Uncertainty principles compared for a linear-plus-cubic potential in four dimensions

(a) A particle in four dimensions has H = −∇² + V with V = 2r³ − r/4 (ħ²/2m = 1). E₀ is its lowest energy. Find which inequalities for the kinetic energy T bound E₀, and how well.
(b) As in (a), with V = 2r³ − r.
(c) As in (a), with V = 2r³ − 4r.

Bounds are rounded outwards (lower ones down, upper ones up). Gaps and percentages come from the rounded numbers as printed.

(a) The ground state has no node, so work among radial states. Here ∇²ψ = ψ″ + 3ψ′/r, with weight r³.

The radial field r^q has divergence (q + 3)r^(q − 1), so Cauchy–Schwarz gives 4T⟨r^(2q)⟩ ≥ (q + 3)²⟨r^(q − 1)⟩². The power means ⟨r^k⟩^(1/k) grow with k.

Hardy, q = −1. T ≥ ⟨1/r²⟩, so H ≥ U = 2r³ − r/4 + 1/r², and
  r²(U − 19/8) = 2r⁵ − r³/4 − 19r²/8 + 1 = (r − 4/5)²(2r³ + 16r²/5 + 359r/100 + 171/1000) + (23/20)(r − 22/25)² ≥ 0
gives E₀ ≥ 19/8 = 2.375.

Coulomb, q = 0. With s = 1/⟨1/r⟩, T ≥ 9/(4s²). But ⟨r⟩ ≥ s points the wrong way for −r/4, so the minimum of 2s³ − s/4 + 9/(4s²), about 3.970, is not shown to be a bound.

Heisenberg, q = 1. With s = √⟨r²⟩, T ≥ 4/s², while ⟨r³⟩ ≥ s³ and ⟨r⟩ ≤ s. So ⟨H⟩ ≥ F = 2s³ − s/4 + 4/s², and
  s²(F − 141/25) = 2s⁵ − s³/4 − 141s²/25 + 4 = s(s − 13/12)²(2s² + 13s/3 + 163/24) + (2693/675)(s − 1)² + 733s/86400 + 7/675 ≥ 0
gives E₀ ≥ 141/25 = 5.64.

Upper bound. The mean energy of any trial state is at least E₀. The state ψ = e^(−a²r²/2) has ⟨rⁿ⁺²⟩/⟨rⁿ⟩ = (n + 4)/(2a²) and ⟨r⟩ = 3√π/(4a), and kinetic energy 2a². So ⟨H⟩ = 2a² + 15√π/(4a³) − 3√π/(16a), which has a minimum near a = 1.37, and a = 7/5 gives E₀ ≤ 98/25 + 1875√π/1372 − 15√π/112 < 6.105.

So 5.640 ≤ E₀ ≤ 6.105, a gap of 7.6% of the zero-point energy (6.11). Numerically (uncertified) E₀ ≈ 6.0765. On the same scale the lower bounds 2.375 and 5.640 miss it by 61% and 7.1%, and the upper by 0.47%.

(b) Hardy, q = −1. T ≥ ⟨1/r²⟩, so H ≥ U = 2r³ − r + 1/r², and
  r²(U − 26/15) = 2r⁵ − r³ − 26r²/15 + 1 = r(r − 5/6)²(2r² + 10r/3 + 19/6) + (166/135)(r − 9/10)² + 77r/5400 + 1/250 ≥ 0
gives E₀ ≥ 26/15 > 1.733.

Coulomb, q = 0. With s = 1/⟨1/r⟩, T ≥ 9/(4s²). But ⟨r⟩ ≥ s points the wrong way for −r, so the minimum of 2s³ − s + 9/(4s²), about 3.245, is not shown to be a bound.

Heisenberg, q = 1. With s = √⟨r²⟩, T ≥ 4/s², while ⟨r³⟩ ≥ s³ and ⟨r⟩ ≤ s. So ⟨H⟩ ≥ F = 2s³ − s + 4/s², and
  s²(F − 121/25) = 2s⁵ − s³ − 121s²/25 + 4 = (s − 11/10)²(2s³ + 22s²/5 + 313s/50 + 326/125) + (s − 1837/2000)² + 2711/4000000 ≥ 0
gives E₀ ≥ 121/25 = 4.84.

Upper bound. The state ψ = e^(−a²r²/2) has ⟨rⁿ⁺²⟩/⟨rⁿ⟩ = (n + 4)/(2a²) and ⟨r⟩ = 3√π/(4a), and kinetic energy 2a². So ⟨H⟩ = 2a² + 15√π/(4a³) − 3√π/(4a), which has a minimum near a = 1.34, and a = 4/3 gives E₀ ≤ 32/9 + 405√π/256 − 9√π/16 = 32/9 + 261√π/256 < 5.363.

So 4.840 ≤ E₀ ≤ 5.363, a gap of 9.3% of the zero-point energy (5.61). Numerically (uncertified) E₀ ≈ 5.3347. On the same scale the lower bounds 1.733 and 4.840 miss it by 64% and 8.8%, and the upper by 0.50%.

(c) Hardy, q = −1. T ≥ ⟨1/r²⟩, so H ≥ U = 2r³ − 4r + 1/r², and
  r²(U + 1) = 2r⁵ − 4r³ + r² + 1 = (r − 1)²(2r³ + 4r² + 2r + 1) ≥ 0
gives E₀ ≥ −1.

Coulomb, q = 0. With s = 1/⟨1/r⟩, T ≥ 9/(4s²). But ⟨r⟩ ≥ s points the wrong way for −4r, so the minimum of 2s³ − 4s + 9/(4s²), about 0.1212, is not shown to be a bound.

Heisenberg, q = 1. With s = √⟨r²⟩, T ≥ 4/s², while ⟨r³⟩ ≥ s³ and ⟨r⟩ ≤ s. So ⟨H⟩ ≥ F = 2s³ − 4s + 4/s², and
  s²(F − 7/5) = 2s⁵ − 4s³ − 7s²/5 + 4 = (s − 6/5)²(2s³ + 24s²/5 + 125s/27 + 25/9) + 7s³/675 + 8s²/375 ≥ 0
gives E₀ ≥ 7/5 = 1.4.

Upper bound. The state ψ = e^(−a²r²/2) has ⟨rⁿ⁺²⟩/⟨rⁿ⟩ = (n + 4)/(2a²) and ⟨r⟩ = 3√π/(4a), and kinetic energy 2a². So ⟨H⟩ = 2a² + 15√π/(4a³) − 3√π/a, which has a minimum near a = 1.24, and a = 5/4 gives E₀ ≤ 25/8 + 48√π/25 − 12√π/5 = 25/8 − 12√π/25 < 2.28.

So 1.40 ≤ E₀ ≤ 2.28, a gap of 20% of the zero-point energy (4.37). Numerically (uncertified) E₀ ≈ 2.197. On the same scale the lower bounds −1.00 and 1.40 miss it by 73% and 18%, and the upper by 1.9%.